Ground-state bootstrap of a circuit of five Josephson junctions on three islands

Superconducting islands 1, 2 and 3 and the ground, 0, are joined by the junctions 1–0 (two pairs at a time), 1–2 (flux phase π), 1–3, 2–0 and 2–3 (flux phase π). A junction of the default area, 1, has capacitance C and Josephson energy 2, in units of e²/2C. A further capacitance C joins each of 1–2 and 2–3. H = 4nᵀc⁻¹n + V, where c is the capacitance matrix in units of C, nⱼ = −i ∂/∂φⱼ counts Cooper pairs, with no cut-off, and
  V = −2 cos φ₂ − 2 cos 2φ₁ − 2 cos(φ₁ − φ₃) + 2 cos(φ₁ − φ₂) + 2 cos(φ₂ − φ₃).
Bound the ground energy E₀ on both sides.

Bounds, including derived ones, are rounded outwards (lower ones down, upper ones up). Gaps and growth factors come from the printed numbers.

Here c = [4, −2, −1; −2, 5, −2; −1, −2, 3], so the charging energy is (44n₁² + 64n₁n₂ + 72n₁n₃ + 44n₂² + 80n₂n₃ + 64n₃²)/19. The ground state is invariant under (φ₁, φ₂, φ₃) → (−φ₁, −φ₂, −φ₃). For an angle θ, write i[H, θ] = 2κm with [θ, m] = i, and V′ = i[m, V]. The stationarity of m sin tθ is the recursion 2κt⟨m cos tθ m⟩ = ⟨V′ sin tθ⟩ − ½κt³⟨cos tθ⟩. For instance, at t = 1:
  θ = 2φ₁: κ = 176/19, m = (11n₁ + 8n₂ + 9n₃)/22, V′ = (8 sin φ₂ + 22 sin 2φ₁ + 2 sin(φ₁ − φ₃) − 3 sin(φ₁ − φ₂) + sin(φ₂ − φ₃))/11
    ⟨m cos θ m⟩ = (418 − 1936⟨cos 2φ₁⟩ − 57⟨cos(φ₁ + φ₂)⟩ + 38⟨cos(φ₁ + φ₃)⟩ − 152⟨cos(2φ₁ + φ₂)⟩ + 152⟨cos(2φ₁ − φ₂)⟩ − 418⟨cos 4φ₁⟩ − 38⟨cos(3φ₁ − φ₃)⟩ + 57⟨cos(3φ₁ − φ₂)⟩ − 19⟨cos(2φ₁ + φ₂ − φ₃)⟩ + 19⟨cos(2φ₁ − φ₂ + φ₃)⟩)/7744
  θ = φ₁ − φ₃: κ = 36/19, m = (2n₁ − 2n₂ − 7n₃)/9, V′ = (−4 sin φ₂ + 8 sin 2φ₁ + 18 sin(φ₁ − φ₃) − 8 sin(φ₁ − φ₂) − 10 sin(φ₂ − φ₃))/9
    ⟨m cos θ m⟩ = (171 + 76⟨cos(φ₁ + φ₃)⟩ − 162⟨cos(φ₁ − φ₃)⟩ − 95⟨cos(φ₁ − φ₂)⟩ − 76⟨cos(φ₂ − φ₃)⟩ + 38⟨cos(φ₁ + φ₂ − φ₃)⟩ − 38⟨cos(φ₁ − φ₂ − φ₃)⟩ − 76⟨cos(3φ₁ − φ₃)⟩ − 171⟨cos(2φ₁ − 2φ₃)⟩ + 76⟨cos(2φ₁ − φ₂ − φ₃)⟩ + 95⟨cos(φ₁ + φ₂ − 2φ₃)⟩)/648

For a real periodic F, H is the local energy ε = (H exp F)/exp F plus a positive form in the operators ∂ⱼ − ∂ⱼF. Take
  F = 0.4 cos φ₂ + 0.2 cos 2φ₁ + 0.5 cos(φ₁ − φ₃) − 0.7 cos(φ₁ − φ₂) − 0.7 cos(φ₂ − φ₃)
  ∂₁F = −0.4 sin 2φ₁ − 0.5 sin(φ₁ − φ₃) + 0.7 sin(φ₁ − φ₂)
  ∂₂F = −0.4 sin φ₂ − 0.7 sin(φ₁ − φ₂) + 0.7 sin(φ₂ − φ₃)
  ∂₃F = 0.5 sin(φ₁ − φ₃) − 0.7 sin(φ₂ − φ₃)
  ε = (−1214 + 168 cos φ₁ − 1020 cos φ₂ + 56 cos φ₃ − 140 cos 2φ₁ + 168 cos(φ₁ + φ₂) − 80 cos(φ₁ + φ₃) − 1196 cos(φ₁ − φ₃) + 1410 cos(φ₁ − φ₂) + 176 cos 2φ₂ + 1200 cos(φ₂ − φ₃) + 256 cos(2φ₁ + φ₂) − 256 cos(2φ₁ − φ₂) − 80 cos(φ₁ + φ₂ − φ₃) + 80 cos(φ₁ − φ₂ − φ₃) − 168 cos(φ₁ − 2φ₂) − 56 cos(2φ₂ − φ₃) + 176 cos 4φ₁ + 80 cos(3φ₁ − φ₃) − 168 cos(3φ₁ − φ₂) + 56 cos(2φ₁ + φ₂ − φ₃) + 225 cos(2φ₁ − 2φ₃) − 56 cos(2φ₁ − φ₂ + φ₃) − 280 cos(2φ₁ − φ₂ − φ₃) + 294 cos(2φ₁ − 2φ₂) − 350 cos(φ₁ + φ₂ − 2φ₃) + 196 cos(φ₁ − 2φ₂ + φ₃) + 343 cos(2φ₂ − 2φ₃))/950
A sum of squares proves ε ≥ −5.32, so E₀ ≥ −5.32.

At level L, an operator O combines products of up to L of V's exponentials, and of up to L − 1 with one nⱼ. Every state has ⟨O†O⟩ ≥ 0, and the ground state is stationary and has ⟨O†[H, O]⟩ ≥ 0 too. The least and greatest ⟨H⟩ that they allow bound E₀, by exactly checked semidefinite duals. The gap is from the lower bound to the best trial energy, relative to the energy gained from V, −E₀ ≈ 4.33.

L | operators | lower, from ⟨O†O⟩ alone | lower | upper | gap | seconds
1 | 14 | −5.20 | −4.87 | none | 0.13 | 0.1
2 | 88 | −4.350 | −4.3338 | −1.26 | 0.0018 | 29

Trial states give E₀ ≤ −2.39 (a product state) and E₀ ≤ −4.3260 (all |nⱼ| ≤ 9). With constraints left out at level 2:

restriction | lower | distance from the best trial energy grows by
only multiples of one term's angle | −4.361 | ×4.5
no product of two exponentials | −4.412 | ×11
no new operator uses 2φ₁ | −4.362 | ×4.6

The constraints bound other means too. The last two columns are uncertified.

mean of | certified at level 2, with ⟨H⟩ ≤ the trial energy | an optimum of ⟨O†O⟩ ≥ 0 at level 1 | product state
cos 2φ₁ | [0.312, 0.326] | 0.45 | 0.39
cos(φ₁ − φ₂) | [−0.7993, −0.7897] | −0.79 | −0.57
cos(φ₁ − φ₃) | [0.722, 0.733] | 0.73 | 0.45
cos φ₂ | [0.658, 0.699] | 0.71 | 0.75

O = −0.1 sin(φ₁ − φ₃) − sin(φ₁ − φ₂) + 0.9 sin(φ₂ − φ₃) has zero mean, ⟨O[H, O]⟩ ≤ 2.182 and ⟨O²⟩ ≥ 0.773, so E₁ − E₀ ≤ 2.823 (diagonalization gives 2.546). Second-order perturbation theory gives −5.076, which is provably too low. The harmonic approximation min V + ½Σω, with min V ≈ −10 and ω ≈ 3.03, 3.54, 6.57, gives −3.43, which is provably too high.